Three Coulomb attractions of strengths 4, 4 and 3 between masses 1, 2 and 12

In the 3D continuum (ħ = 1), three particles with masses 1, 2 and 12 have
H = p₁²/2 + p₂²/4 + p₃²/24 − 4/r₁₂ − 4/r₁₃ − 3/r₂₃.
E is the bottom of the spectrum at zero total momentum.

Final and intermediate bounds are rounded outwards (lower ones down, upper ones up), with their coefficients rounded in the safe direction and the minima after the result to the nearest. Gaps come from the printed bounds.

1. Pairs. If the momentum k is conjugate to a separation r, then ak² − g/r is a hydrogen atom, so at least −g²/(4a). A sum of such terms is at least the sum of their minima. If each particle splits its kinetic energy equally among its pairs, they get a = 3/8, 13/48, 7/48, and E ≥ −(16/(3/8) + 16/(13/48) + 9/(7/48))/4 = −11156/273 ≥ −40.87.

2. Pairs at zero total momentum. Each of these momenta is conjugate to its pair's separation, and is squared using p₁ + p₂ + p₃ = 0:
k₁₂ = 5p₁/8 − 3p₂/8, k₁₂² = 5p₁²/8 + 3p₂²/8 − 15p₃²/64
k₁₃ = 0.8p₁ − p₃/5, k₁₃² = 0.8p₁² − 0.16p₂² + p₃²/5
k₂₃ = 2p₂/3 − p₃/3, k₂₃² = −2p₁²/9 + 2p₂²/3 + p₃²/3
The kinetic energy is at least 0.429k₁₂² + 0.349k₁₃² + 0.217k₂₃², term by term:
p₁²: (5/8)·0.429 + 0.8·0.349 − (2/9)·0.217 ≤ 1/2
p₂²: (3/8)·0.429 − 0.16·0.349 + (2/3)·0.217 ≤ 1/4
p₃²: −(15/64)·0.429 + 0.2·0.349 + (1/3)·0.217 ≤ 1/24
So E ≥ −(16/0.429 + 16/0.349 + 9/0.217)/4 ≥ −31.16.

3. Local energy. The positive ψ = exp(−8r₁₂/3 − 48r₁₃/13 − 36r₂₃/7) cancels every 1/r, and by Barta's inequality E is at least the least value of
Hψ/ψ = −16/3 − 96/13 − 54/7 − (128/13)·cos θ₁ − (48/7)·cos θ₂ − (144/91)·cos θ₃,
where θᵢ is the triangle's angle at i. With unit vectors eᵢ along the opposite sides, taken round the triangle, Σ wᵢ cos θᵢ = w₁w₂w₃(Σ 1/wᵢ² − |Σ eᵢ/wᵢ|²)/2. Here that vector's length is at least 91/144 − 13/128 − 7/48 ≥ 0, so the cosine terms are largest on a line with particle 3 in the middle, where they give 128/13 + 48/7 − 144/91 = 1376/91. So E ≥ −35.56.

4. A trial state. Any state's mean energy bounds E from above. Put r₁₂ = x + y, r₁₃ = x + z, r₂₃ = y + z, with volume r₁₂r₁₃r₂₃ dx dy dz. For the weight exp(−αx − βy − γz), let Π = αβγ. In units of 1/Π³, the overlap (the integral of 1) is 2(α + β + γ)(αβ + αγ + βγ) − 4Π, and the integral of 1/r₁₂ is 2α²β² + (α + β + γ)Π. By parts, ψ = e^(−F) has ⟨p²⟩ = ⟨∇²F⟩/2. Take ψ = exp(−r₁₂/2 − r₁₃ − 3r₂₃/2).
ψ² has (α, β, γ) = (3, 4, 5), Π = 60 and overlap 2·12·47 − 4·60 = 888. 1/r₁₂ gives 2·12² + 720 = 1008, 1/r₁₃ gives 2·15² + 720 = 1170 and 1/r₂₃ gives 2·20² + 720 = 1520.
Then p₁² gives (1/2)·1008 + 1170 = 1674, p₂² gives (1/2)·1008 + (3/2)·1520 = 2784 and p₃² gives 1170 + (3/2)·1520 = 3450. The kinetic energy is (1/2)·1674 + (1/4)·2784 + (1/24)·3450 = 6707/4 and the net attraction is 4·1008 + 4·1170 + 3·1520 = 13272.
Multiplying the exponents by λ gives ⟨H⟩ ≤ 1.8883λ² − 14.945λ. At λ ≈ 3.957, E ≤ −14.945²/(4·1.8883) ≤ −29.57.

Result: −31.16 ≤ E ≤ −29.57. Relative to the trial state's total binding, 29.57, the gaps are 38.2% (equal shares), 5.4% (tuned shares) and 20.3% (local energy). A large basis gives −29.68 (uncertified), 1.48 above the lower bound and 0.11 below the upper.

Since ⟨k²⟩ ≥ ⟨1/r⟩², step 2 also shows that the true ground state has Σ a(⟨1/r⟩ − g/(2a))² ≤ 31.16 − 29.57 = 1.59. Hence
⟨1/r₁₂⟩ lies within √(1.59/0.429) of 4/(2·0.429), so between 2.73 and 6.59; the trial state has 4.49.
⟨1/r₁₃⟩ lies within √(1.59/0.349) of 4/(2·0.349), so between 3.59 and 7.87; the trial state has 5.21.
⟨1/r₂₃⟩ lies within √(1.59/0.217) of 3/(2·0.217), so between 4.20 and 9.62; the trial state has 6.77.

Second case. Three particles with masses 1, 2 and 12 have
H = p₁²/2 + p₂²/4 + p₃²/24 − 6/r₁₂ − 1/r₁₃ − 6/r₂₃.

1. Pairs. If each particle splits its kinetic energy equally among its pairs, they get a = 3/8, 13/48, 7/48, and E ≥ −(36/(3/8) + 1/(13/48) + 36/(7/48))/4 = −7884/91 ≥ −86.64.

2. Pairs at zero total momentum.
k₁₂ = 0.85p₁ − 0.15p₂, k₁₂² = 0.85p₁² + 0.15p₂² − 0.1275p₃²
k₁₃ = 0.9p₁ − p₃/10, k₁₃² = 0.9p₁² − 0.09p₂² + p₃²/10
k₂₃ = 5p₂/8 − 3p₃/8, k₂₃² = −15p₁²/64 + 5p₂²/8 + 3p₃²/8
The kinetic energy is at least 0.565k₁₂² + 0.094k₁₃² + 0.277k₂₃², term by term:
p₁²: 0.85·0.565 + 0.9·0.094 − (15/64)·0.277 ≤ 1/2
p₂²: 0.15·0.565 − 0.09·0.094 + (5/8)·0.277 ≤ 1/4
p₃²: −0.1275·0.565 + 0.1·0.094 + (3/8)·0.277 ≤ 1/24
So E ≥ −(36/0.565 + 1/0.094 + 36/0.277)/4 ≥ −51.08.

3. Local energy. The positive ψ = exp(−4r₁₂ − 12r₁₃/13 − 72r₂₃/7) cancels every 1/r, and by Barta's inequality E is at least the least value of
Hψ/ψ = −12 − 6/13 − 216/7 − (48/13)·cos θ₁ − (144/7)·cos θ₂ − (72/91)·cos θ₃,
where θᵢ is the triangle's angle at i. With unit vectors eᵢ along the opposite sides, taken round the triangle, Σ wᵢ cos θᵢ = w₁w₂w₃(Σ 1/wᵢ² − |Σ eᵢ/wᵢ|²)/2. Here that vector's length is at least 91/72 − 7/144 − 13/48 ≥ 0, so the cosine terms are largest on a line with particle 3 in the middle, where they give 144/7 + 48/13 − 72/91 = 2136/91. So E ≥ −66.80.

4. A trial state. Take ψ = exp(−r₁₂ − r₁₃ − 7r₂₃/2).
ψ² has (α, β, γ) = (4, 9, 9), Π = 324 and overlap 2·22·153 − 4·324 = 5436. 1/r₁₂ gives 2·36² + 7128 = 9720, 1/r₁₃ gives 2·36² + 7128 = 9720 and 1/r₂₃ gives 2·81² + 7128 = 20250.
Then p₁² gives 9720 + 9720 = 19440, p₂² gives 9720 + (7/2)·20250 = 80595 and p₃² gives 9720 + (7/2)·20250 = 80595. The kinetic energy is (1/2)·19440 + (1/4)·80595 + (1/24)·80595 = 265815/8 and the net attraction is 6·9720 + 9720 + 6·20250 = 189540.
Multiplying the exponents by λ gives ⟨H⟩ ≤ 6.1124λ² − 34.867λ. At λ ≈ 2.852, E ≤ −34.867²/(4·6.1124) ≤ −49.72.

Result: −51.08 ≤ E ≤ −49.72. Relative to the trial state's total binding, 49.72, the gaps are 74.3% (equal shares), 2.7% (tuned shares) and 34.4% (local energy). A large basis gives −50.04 (uncertified).

Since ⟨k²⟩ ≥ ⟨1/r⟩², step 2 also shows that the true ground state has Σ a(⟨1/r⟩ − g/(2a))² ≤ 51.08 − 49.72 = 1.36. Hence
⟨1/r₁₂⟩ lies within √(1.36/0.565) of 6/(2·0.565), so between 3.75 and 6.87; the trial state has 5.10.
⟨1/r₁₃⟩ lies within √(1.36/0.094) of 1/(2·0.094), so between 1.51 and 9.13; the trial state has 5.10.
⟨1/r₂₃⟩ lies within √(1.36/0.277) of 6/(2·0.277), so between 8.6 and 13.1; the trial state has 10.6.

Third case. Three particles with masses 1, 2 and 12 have
H = p₁²/2 + p₂²/4 + p₃²/24 − 6/r₁₂ − 3/r₁₃ − 2/r₂₃.

1. Pairs. If each particle splits its kinetic energy equally among its pairs, they get a = 3/8, 13/48, 7/48, and E ≥ −(36/(3/8) + 9/(13/48) + 4/(7/48))/4 = −3564/91 ≥ −39.17.

2. Pairs at zero total momentum.
k₁₂ = 0.6p₁ − 0.4p₂, k₁₂² = 0.6p₁² + 0.4p₂² − 0.24p₃²
k₁₃ = 2p₁/3 − p₃/3, k₁₃² = 2p₁²/3 − 2p₂²/9 + p₃²/3
k₂₃ = p₂/2 − p₃/2, k₂₃² = −p₁²/4 + p₂²/2 + p₃²/2
The kinetic energy is at least 0.579k₁₂² + 0.291k₁₃² + 0.166k₂₃², term by term:
p₁²: 0.6·0.579 + (2/3)·0.291 − (1/4)·0.166 ≤ 1/2
p₂²: 0.4·0.579 − (2/9)·0.291 + (1/2)·0.166 ≤ 1/4
p₃²: −0.24·0.579 + (1/3)·0.291 + (1/2)·0.166 ≤ 1/24
So E ≥ −(36/0.579 + 9/0.291 + 4/0.166)/4 ≥ −29.31.

3. Local energy. The positive ψ = exp(−4r₁₂ − 36r₁₃/13 − 24r₂₃/7) cancels every 1/r, and by Barta's inequality E is at least the least value of
Hψ/ψ = −12 − 54/13 − 24/7 − (144/13)·cos θ₁ − (48/7)·cos θ₂ − (72/91)·cos θ₃,
where θᵢ is the triangle's angle at i. With unit vectors eᵢ along the opposite sides, taken round the triangle, Σ wᵢ cos θᵢ = w₁w₂w₃(Σ 1/wᵢ² − |Σ eᵢ/wᵢ|²)/2. Here that vector's length is at least 91/72 − 13/144 − 7/48 ≥ 0, so the cosine terms are largest on a line with particle 3 in the middle, where they give 144/13 + 48/7 − 72/91 = 120/7. So E ≥ −36.73.

4. A trial state. Take ψ = exp(−r₁₂ − r₁₃ − 3r₂₃/2).
ψ² has (α, β, γ) = (4, 5, 5), Π = 100 and overlap 2·14·65 − 4·100 = 1420. 1/r₁₂ gives 2·20² + 1400 = 2200, 1/r₁₃ gives 2·20² + 1400 = 2200 and 1/r₂₃ gives 2·25² + 1400 = 2650.
Then p₁² gives 2200 + 2200 = 4400, p₂² gives 2200 + (3/2)·2650 = 6175 and p₃² gives 2200 + (3/2)·2650 = 6175. The kinetic energy is (1/2)·4400 + (1/4)·6175 + (1/24)·6175 = 96025/24 and the net attraction is 6·2200 + 3·2200 + 2·2650 = 25100.
Multiplying the exponents by λ gives ⟨H⟩ ≤ 2.8177λ² − 17.676λ. At λ ≈ 3.137, E ≤ −17.676²/(4·2.8177) ≤ −27.72.

Result: −29.31 ≤ E ≤ −27.72. Relative to the trial state's total binding, 27.72, the gaps are 41.3% (equal shares), 5.7% (tuned shares) and 32.5% (local energy). A large basis gives −27.93 (uncertified).

In the trial state at λ = 3.137, ⟨p₁²⟩ ≈ 30.493, ⟨p₂²⟩ ≈ 42.793 and ⟨p₃²⟩ ≈ 42.793. The pair terms of step 2 then average:
12: 0.579·25.143 − 6·4.8601 ≈ −14.60, against the minimum −15.54
13: 0.291·25.083 − 3·4.8601 ≈ −7.28, against the minimum −7.73
23: 0.166·35.170 − 2·5.8543 ≈ −5.87, against the minimum −6.02